Testing the textbook uncertainty estimate for a cubic-plus-quartic potential on the line

(a) A particle on the line has H = −d²/dx² + V with V = x⁴/4 − |x|³/2 (ħ²/2m = 1). E₀ is its lowest energy. The kinetic energy here is at least (1/4)/⟨x²⟩. Let C be the minimum over s > 0 of F = 1/(4s²) + V(s). Prove or refute the claim E₀ ≥ C.
(b) As in (a), with V = x⁴/2 − |x|³/2.
(c) As in (a), with V = 9x⁴ − |x|³/2.

Bounds, including those on C, are rounded outwards (lower ones down, upper ones up). Gaps and percentages come from the rounded numbers as printed.

(a) The ground state has no node, so work among even states. By symmetry all formulas are written for x > 0.

Jensen's inequality would settle it if V were convex in x², but −x³/2 is concave in it. Here F = s⁴/4 − s³/2 + 1/(4s²), and
  s²(F + 8/25) = s⁶/4 − s⁵/2 + 8s²/25 + 1/4 = s(s − 31/20)²(s³/4 + 11s²/40 + 403s/1600 + 961/8000) + (11169/128000)(s − 5/3)² + 7229s/3200000 + 39/5120 ≥ 0
while F(3/2) = 81/64 − 27/16 + 1/9 = −179/576 < −0.310. So C is at most that, and at least −8/25 = −0.32.

For real W(x), integrating ‖ψ′ + Wψ‖² by parts gives H = A†A + U, with A = d/dx + W and U = V + W′ − W² (W(0) = 0 leaves no boundary term). As A†A ≥ 0, E₀ ≥ inf U, and a number lies under U if the difference can be written with no negative term. With W = ax², U = (1/4 − a²)x⁴ − x³/2 + 2ax, and inf U is largest near a = 0.219. For W = x²/4,
  W′ = x/2 and W² = x⁴/16
  U = 3x⁴/16 − x³/2 + x/2
  U + 1/16 = 3x⁴/16 − x³/2 + x/2 + 1/16 = x(x − 9/5)²(3x/16 + 7/40) + (9/400)(x − 67/45)² + 71/5625 ≥ 0
so E₀ ≥ −1/16 > −0.063. That exceeds C, so the claim is true here.

Upper bound. The mean energy of any trial state is at least E₀. The state ψ = e^(−a²x²/2) has ⟨xⁿ⁺²⟩/⟨xⁿ⟩ = (n + 1)/(2a²) and ⟨x⟩ = 1/(√π·a), and kinetic energy a²/2. So ⟨H⟩ = a²/2 + 3/(16a⁴) − 1/(2√π·a³), which has a minimum near a = 0.721, and a = 2/3 gives E₀ ≤ 2/9 + 243/256 − 27/(16√π) < 0.220.

So −0.063 ≤ E₀ ≤ 0.220, a gap of 50% of the zero-point energy (0.563). Numerically (uncertified) E₀ ≈ 0.1415. On the same scale the lower bound misses it by 36%, and the upper by 14%. C ≈ −0.3149 lies below the numerical E₀ by 81% of that scale.

(b) Jensen's inequality would settle it if V were convex in x², but −x³/2 is concave in it. Here F = s⁴/2 − s³/2 + 1/(4s²), and
  s²(F − 1/4) = s⁶/2 − s⁵/2 − s²/4 + 1/4 = (s − 1)²(s⁴/2 + s³/2 + s²/2 + s/2 + 1/4) ≥ 0
while F(1) = 1/2 − 1/2 + 1/4 = 1/4 = 0.25. So C is exactly that.

With W = bx² + ax, U = (1/2 − b²)x⁴ − (2ab + 1/2)x³ − a²x² + 2bx + a, and inf U is largest near a = 0.433 and b = 0.239. For W = 3x²/10 + 2x/5,
  W′ = 3x/5 + 2/5 and W² = 9x⁴/100 + 6x³/25 + 4x²/25
  U = 41x⁴/100 − 37x³/50 − 4x²/25 + 3x/5 + 2/5
  U − 2/5 = 41x⁴/100 − 37x³/50 − 4x²/25 + 3x/5 = x(x − 4/3)²(41x/100 + 27/80) + 19x³/1200 + x²/90 ≥ 0
so E₀ ≥ 2/5 = 0.4. That exceeds C, so the claim is true here.

Upper bound. The state ψ = e^(−a²x²/2) has ⟨xⁿ⁺²⟩/⟨xⁿ⟩ = (n + 1)/(2a²) and ⟨x⟩ = 1/(√π·a), and kinetic energy a²/2. So ⟨H⟩ = a²/2 + 3/(8a⁴) − 1/(2√π·a³), which has a minimum near a = 0.943, and a = 1 gives E₀ ≤ 1/2 + 3/8 − 1/(2√π) = 7/8 − 1/(2√π) < 0.593.

So 0.400 ≤ E₀ ≤ 0.593, a gap of 32% of the zero-point energy (0.606). Numerically (uncertified) E₀ ≈ 0.5537. On the same scale the lower bound misses it by 25%, and the upper by 6.5%. C = 0.25 lies below the numerical E₀ by 50% of that scale.

(c) Jensen's inequality would settle it if V were convex in x², but −x³/2 is concave in it. Here F = 9s⁴ − s³/2 + 1/(4s²), and
  s²(F − 71/48) = 9s⁶ − s⁵/2 − 71s²/48 + 1/4 = (s − 1/2)²(9s⁴ + 25s³/3 + 73s²/12 + 4s + 1) + s⁵/6 ≥ 0
while F(1/2) = 9/16 − 1/16 + 1 = 3/2 = 1.5. So C is at most that, and at least 71/48 > 1.479.

With W = bx² + ax, U = (9 − b²)x⁴ − (2ab + 1/2)x³ − a²x² + 2bx + a, and inf U is largest near a = 1.91 and b = 1.05. For W = x² + 2x,
  W′ = 2x + 2 and W² = x⁴ + 4x³ + 4x²
  U = 8x⁴ − 9x³/2 − 4x² + 2x + 2
  U − 16/9 = 8x⁴ − 9x³/2 − 4x² + 2x + 2/9 = (x − 2/3)²(8x² + 37x/6 + 4/9) + (2/9)(x − 1/3)² ≥ 0
so E₀ ≥ 16/9 > 1.777. That exceeds C, so the claim is true here.

Upper bound. The state ψ = e^(−a²x²/2) has ⟨xⁿ⁺²⟩/⟨xⁿ⟩ = (n + 1)/(2a²) and ⟨x⟩ = 1/(√π·a), and kinetic energy a²/2. So ⟨H⟩ = a²/2 + 27/(4a⁴) − 1/(2√π·a³), which has a minimum near a = 1.72, and a = 5/3 gives E₀ ≤ 25/18 + 2187/2500 − 27/(250√π) < 2.203.

So 1.777 ≤ E₀ ≤ 2.203, a gap of 20% of the zero-point energy. Numerically (uncertified) E₀ ≈ 2.1493. On the same scale the lower bound misses it by 17%, and the upper by 2.5%. C ≈ 1.4998 lies below the numerical E₀ by 30% of that scale.